Sharing the field among bonds: the XYZ model in a field on a graph of five sites and seven bonds

Each site has a spin ½ with Pauli matrices X, Y, Z, and a string is a product of these. Enclose the lowest eigenvalue E₀ of
  (a) H = −5X₁X₂ − 2X₁X₃ − Y₁Y₃ − 2X₁X₄ − Y₁Y₄ − 5X₂X₅ − 2X₃X₄ − Y₃Y₄ − 2X₃X₅ − Y₃Y₅ − 2X₄X₅ − Y₄Y₅ − 6Z₁ − 6Z₂ − 3Z₃ − 3Z₄ − 6Z₅
  (b) H = −3X₁X₂ − 2Y₁Y₂ − 3X₁X₃ − 2Y₁Y₃ − 5X₁X₄ − 3X₂X₅ − 2Y₂Y₅ − 3X₃X₄ − 3X₃X₅ − 2Y₃Y₅ − 5X₄X₅ − 8Z₁ − 8Z₂ − Z₃ − Z₄ − 8Z₅
  (c) H = −7X₁X₂ − Y₁Y₂ + Z₁Z₂ − 4X₁X₃ − Y₁Y₃ − 4X₁X₄ − Y₁Y₄ − 7X₂X₅ − Y₂Y₅ + Z₂Z₅ − 2X₃X₄ + Y₃Y₄ + 2Z₃Z₄ − 4X₃X₅ − Y₃Y₅ − 4X₄X₅ − Y₄Y₅ − 8Z₁ − 8Z₂ − 6Z₃ − 6Z₄ − 8Z₅

Bounds are rounded outwards (lower ones down, upper ones up). Percentages come from the rounded numbers as printed.

(a) Giving each term its own lowest eigenvalue, E₀ ≥ −49. On one bond, ZZ = q = ±1 is conserved, so YY = −qXX and the second Z is q times the first. That leaves two anticommuting strings, so xXX + yYY + zZZ with fields −b and −b′ has the lowest level qz − √((x − qy)² + (b + qb′)²), listed below for q = 1 and then −1. Each site's field may be divided among its bonds so as to raise the total. Split H into the left sides of
  −5X₁X₂ − Z₁ − (7/2)Z₂ ≥ min(−√(5² + (9/2)²), −√(5² + (5/2)²)) = −√181/2
  −2X₁X₃ − Y₁Y₃ − 3Z₁ − (1/2)Z₃ ≥ min(−√(1² + (7/2)²), −√(3² + (5/2)²)) = −√61/2
  −2X₁X₄ − Y₁Y₄ − 2Z₁ − Z₄ ≥ min(−√(1² + 3²), −√(3² + 1²)) = −√10
  −5X₂X₅ − (5/2)Z₂ − 2Z₅ ≥ min(−√(5² + (9/2)²), −√(5² + (1/2)²)) = −√181/2
  −2X₃X₄ − Y₃Y₄ − (3/2)Z₃ − Z₄ ≥ min(−√(1² + (5/2)²), −√(3² + (1/2)²)) = −√37/2
  −2X₃X₅ − Y₃Y₅ − Z₃ − 2Z₅ ≥ −√10
  −2X₄X₅ − Y₄Y₅ − Z₄ − 2Z₅ ≥ −√10
So E₀ ≥ −3√10 − √37/2 − √61/2 − √181 ≥ −29.8870.

For an upper bound, take these blocks side by side (unnormalized, with Z = 1 on ↑):
  7|↑↑⟩ + 3|↑↓⟩ + 3|↓↑⟩ + 2|↓↓⟩ on sites 1 and 2, with ⟨X₁⟩ = ⟨X₂⟩ = 54/71, ⟨Y₁⟩ = 0, ⟨Z₁⟩ = ⟨Z₂⟩ = 45/71, ⟨X₁X₂⟩ = 46/71
  3|↑↑⟩ + 2|↑↓⟩ + 2|↓↑⟩ + |↓↓⟩ on sites 3 and 4, with ⟨X₃⟩ = ⟨X₄⟩ = 8/9, ⟨Y₃⟩ = ⟨Y₄⟩ = 0, ⟨Z₃⟩ = ⟨Z₄⟩ = 4/9, ⟨X₃X₄⟩ = 7/9, ⟨Y₃Y₄⟩ = 1/9
  2|↑⟩ + |↓⟩ on site 5, with ⟨X₅⟩ = 4/5, ⟨Y₅⟩ = 0, ⟨Z₅⟩ = 3/5
A term's mean is the product of its parts' means in the blocks. This gives ⟨H⟩ = −5·(46/71) − 2·(54/71)·(8/9) − 2·(54/71)·(8/9) − 5·(54/71)·(4/5) − 2·(7/9) − 1/9 − 2·(8/9)·(4/5) − 2·(8/9)·(4/5) − 6·(45/71) − 6·(45/71) − 3·(4/9) − 3·(4/9) − 6·(3/5) ≤ −27.3693.

Hence −29.8870 ≤ E₀ ≤ −27.3693, a gap of 9.2% of the trial energy's depth below the spectrum's mean (at 0). Numerically (uncertified) E₀ ≈ −27.6910, so the lower bound has 87% of the slack.

(b) Term by term, E₀ ≥ −59. Split H into the left sides of
  −3X₁X₂ − 2Y₁Y₂ − (3/2)Z₁ − 4Z₂ ≥ min(−√(1² + (11/2)²), −√(5² + (5/2)²)) = −5√5/2
  −3X₁X₃ − 2Y₁Y₃ − (7/2)Z₁ − Z₃ ≥ min(−√(1² + (9/2)²), −√(5² + (5/2)²)) = −5√5/2
  −5X₁X₄ − 3Z₁ ≥ min(−√(5² + 3²), −√(5² + 3²)) = −√34
  −3X₂X₅ − 2Y₂Y₅ − 4Z₂ − (3/2)Z₅ ≥ −5√5/2
  −3X₃X₄ + Z₃ − (1/2)Z₄ ≥ min(−√(3² + (1/2)²), −√(3² + (3/2)²)) = −3√5/2
  −3X₃X₅ − 2Y₃Y₅ − Z₃ − 4Z₅ ≥ min(−√(1² + 5²), −√(5² + 3²)) = −√34
  −5X₄X₅ − (1/2)Z₄ − (5/2)Z₅ ≥ min(−√(5² + 3²), −√(5² + 2²)) = −√34
So E₀ ≥ −9√5 − 3√34 ≥ −37.6175.

For an upper bound, take these blocks side by side:
  2|↑⟩ + |↓⟩ on site 1, with ⟨X₁⟩ = 4/5, ⟨Y₁⟩ = 0, ⟨Z₁⟩ = 3/5
  4|↑⟩ + |↓⟩ on site 2, with ⟨X₂⟩ = 8/17, ⟨Y₂⟩ = 0, ⟨Z₂⟩ = 15/17
  |↑⟩ + |↓⟩ on site 3, with ⟨X₃⟩ = 1, ⟨Y₃⟩ = ⟨Z₃⟩ = 0
  |↑⟩ + |↓⟩ on site 4, with ⟨X₄⟩ = 1, ⟨Z₄⟩ = 0
  2|↑⟩ + |↓⟩ on site 5, with ⟨X₅⟩ = 4/5, ⟨Y₅⟩ = 0, ⟨Z₅⟩ = 3/5
This gives ⟨H⟩ = −3·(4/5)·(8/17) − 3·(4/5) − 5·(4/5) − 3·(8/17)·(4/5) − 3 − 3·(4/5) − 5·(4/5) − 8·(3/5) − 8·(15/17) − 8·(3/5) = −2951/85 ≤ −34.7176.

Hence −37.6175 ≤ E₀ ≤ −34.7176, a gap of 8.4% of the trial energy's depth below the spectrum's mean (at 0). Numerically E₀ ≈ −35.2455, so the lower bound has 82% of the slack.

(c) Term by term, E₀ ≥ −79. Split H into the left sides of
  −7X₁X₂ − Y₁Y₂ + Z₁Z₂ − 4Z₁ − 4Z₂ ≥ min(1 − √(6² + 8²), −1 − √(8² + 0²)) = −9
  −4X₁X₃ − Y₁Y₃ − 2Z₁ − 2Z₃ ≥ min(−√(3² + 4²), −√(5² + 0²)) = −5
  −4X₁X₄ − Y₁Y₄ − 2Z₁ − 2Z₄ ≥ −5
  −7X₂X₅ − Y₂Y₅ + Z₂Z₅ − 4Z₂ − 4Z₅ ≥ −9
  −2X₃X₄ + Y₃Y₄ + 2Z₃Z₄ − 2Z₃ − 2Z₄ ≥ min(2 − √(3² + 4²), −2 − √(1² + 0²)) = −3
  −4X₃X₅ − Y₃Y₅ − 2Z₃ − 2Z₅ ≥ −5
  −4X₄X₅ − Y₄Y₅ − 2Z₄ − 2Z₅ ≥ −5
So E₀ ≥ −41.

Both values of q tie on every bond, as these fields are tuned to make a product state exact. With ⟨Z⟩ = 1/2 and ⟨X⟩ = √3/2 on every site, ⟨H⟩ = −32·(3/4) + 4·(1/4) − 36·(1/2) = −41. The bounds meet, so E₀ = −41.